¹⁰⁴Sn in the d5/2–g7/2–s1/2–d3/2–h11/2 shell model with a surface delta force, spin 6

¹⁰⁴Sn is modelled as four neutrons outside an inert ¹⁰⁰Sn core, in the finite basis of the orbits 1d5/2, 0g7/2, 2s1/2, 1d3/2 and 0h11/2 at ε = 0, 0.2, 2.4, 2.6 and 3 MeV. They interact only through the surface delta force −4πA δ(Ω₁₂), with all radial integrals set to 1 and A = 0.15 MeV. Bound E, the lowest of the 336 levels with spin I = 6 and either parity.

Bounds are rounded outwards (lower ones down, upper ones up). Gaps come from the printed numbers, and each set of other percentages is rounded to sum to 100%, counting any unlisted rest.

Some diagonal elements of the interaction V, in MeV:
d5/2–d5/2, J = 0, 2, 4: −0.45, −0.10, −0.04
d5/2–g7/2, J = 1…6: 0, −0.03, 0, −0.08, 0, −0.21
d5/2–s1/2, J = 2, 3: −0.18, 0
g7/2–g7/2, J = 0, 2, 4, 6: −0.60, −0.14, −0.07, −0.03
g7/2–s1/2, J = 3, 4: 0, −0.13
s1/2–s1/2, J = 0: −0.15
Between J = 0 pairs in d5/2, g7/2, s1/2, d3/2, h11/2, V ≈ [−0.45, −0.52, −0.26, −0.37, −0.64; −0.52, −0.60, −0.30, −0.42, −0.73; −0.26, −0.30, −0.15, −0.21, −0.37; −0.37, −0.42, −0.21, −0.30, −0.52; −0.64, −0.73, −0.37, −0.52, −0.90].

Average over all determinants of (d5/2)⁴. Pair counts times means of the unrounded V are 6·(−0.090) for d5/2–d5/2. With Σε = 0, this centroid, taken without regard to spin, is −0.54.

H is the sum over 6 pairs of V + (ε₁ + ε₂)/3, whose lowest eigenvalues are at least −1.630 (J = 0⁺), −0.547 (J = 2⁺), −0.253 (J = 4⁺) and −0.179 (J = 6⁺). So E ≥ 6·(−1.630) ≥ −9.78. By Yang's bound one pair state holds at most 4·30/(2·32) = 15/8 pairs, so filling the multiplets gives E ≥ (15/8)·(−1.630) + (33/8)·(−0.547) ≥ −5.32.

Minimizing ⟨H⟩ over two-body density matrices that obey necessary conditions gives a lower bound. Coupled to good angular momentum, the matrix has 160 entries, with ⟨I²⟩ = 42 (which fixes the spin only on average). D, Q and G require ⟨O†O⟩ ≥ 0 for O = aa, a†a† and a†a, and T1 and T2 require ⟨O†O + OO†⟩ ≥ 0 for a†a†a† and a†a†a, in blocks labelled by the rank and parity of O. Where a row's optimum clearly violates a block not yet imposed, one is named.
conditions | blocks, largest size | E ≥ | gap | violated eigenvalue | time
D | 17, 9 | −4.75 | 152% | G(1⁺): −0.40 | 60 ms
DQ | 34, 9 | −4.75 | 152% | G(1⁺): −0.40 | 0.1 s
DG | 37, 14 | −1.85 | 31% | T2(1/2⁺): −0.082 | 0.2 s
DQG | 54, 14 | −1.85 | 31% | T2(1/2⁺): −0.082 | 0.3 s
+T1 | 81, 37 | −1.85 | 31% | T2(1/2⁺): −0.082 | 1 s
+T2 | 112, 118 | −1.58 | 20% | – | 15 s
From above, diagonalization in the better parity sector (670 states, 50 ms) gives −1.10. So −1.58 ≤ E ≤ −1.10 MeV, with the lower bound from the +T2 row, whose own certificate isn't printed. Gaps to that upper bound are shares of 2.40 MeV, the depth of V's lowest eigenvalue.

In the trial state, the DQG certificate's squares make up its gap of 0.75 MeV (G 88%, D 12%). Of its 20 G blocks, these matter most. Listed, from unrounded values, are the lowest eigenvalue at the DQ optimum, the MeV lost if the block is dropped, its squares' value in the trial state, and the main transitions in its leading square.
block | eigenvalue | loss | value | transitions
(1⁺) | −0.40 | 0.76 | 0.06 | 78% h11/2→h11/2, 6% d3/2→d3/2, 5% g7/2→g7/2
(3⁺) | −0.40 | 0.29 | 0.39 | 80% h11/2→h11/2, 9% d5/2→d5/2
(2⁺) | −0.26 | 0.087 | 0.07 | 38% d3/2→s1/2, 33% s1/2→d3/2, 17% d3/2→g7/2
(3⁻) | −0.11 | 0.019 | 0.02 | 82% h11/2→d5/2, 15% h11/2→g7/2
(4⁺) | −0.26 | 0.014 | 0.07 | 34% s1/2→g7/2, 28% d3/2→d5/2, 21% g7/2→d5/2
(2⁻) | −0.18 | 0.0068 | 0.01 | 97% h11/2→g7/2
(4⁻) | −0.06 | 0.0057 | 0.01 | 45% h11/2→d5/2, 22% h11/2→g7/2, 16% h11/2→d3/2

The orbits' occupations (uncertified), and the number of pairs in the fullest J = 0 state:
optimum | d5/2 | g7/2 | s1/2 | d3/2 | h11/2 | pairs
DQ | 1.21 | 1.60 | 0.11 | 0.19 | 0.89 | 4.01
DQG | 1.93 | 1.89 | 0.02 | 0.04 | 0.11 | 1.42
+T1 | 1.93 | 1.89 | 0.02 | 0.04 | 0.11 | 1.42
+T2 | 2.08 | 1.80 | 0.02 | 0.03 | 0.08 | 1.16
diagonalization | 2.11 | 1.82 | 0.01 | 0.02 | 0.05 | 0.71

The lowest level of each of these spins, with the same H, has these two lower bounds and upper bound:
I | DQG | +T2 | E ≤
0 | −2.20 | −2.18 | −2.17
2 | −2.16 | −2.12 | −1.25
4 | −2.06 | −1.93 | −1.11
6 | −1.85 | −1.58 | −1.10
8 | −1.47 | −1.06 | −0.43
10 | −0.71 | −0.33 | −0.28
Above the I = 0 level, I = 2 lies at 0.05 to 0.93, I = 4 lies at 0.24 to 1.07 and I = 6 lies at 0.59 to 1.08 MeV, and I = 8 and 10 lie above it too. A mixture of the I = 0 and 10 trial states has the same ⟨I²⟩ as I = 6 and an energy of at most −1.44, so no further positivity condition could lift that spin's bound above that energy.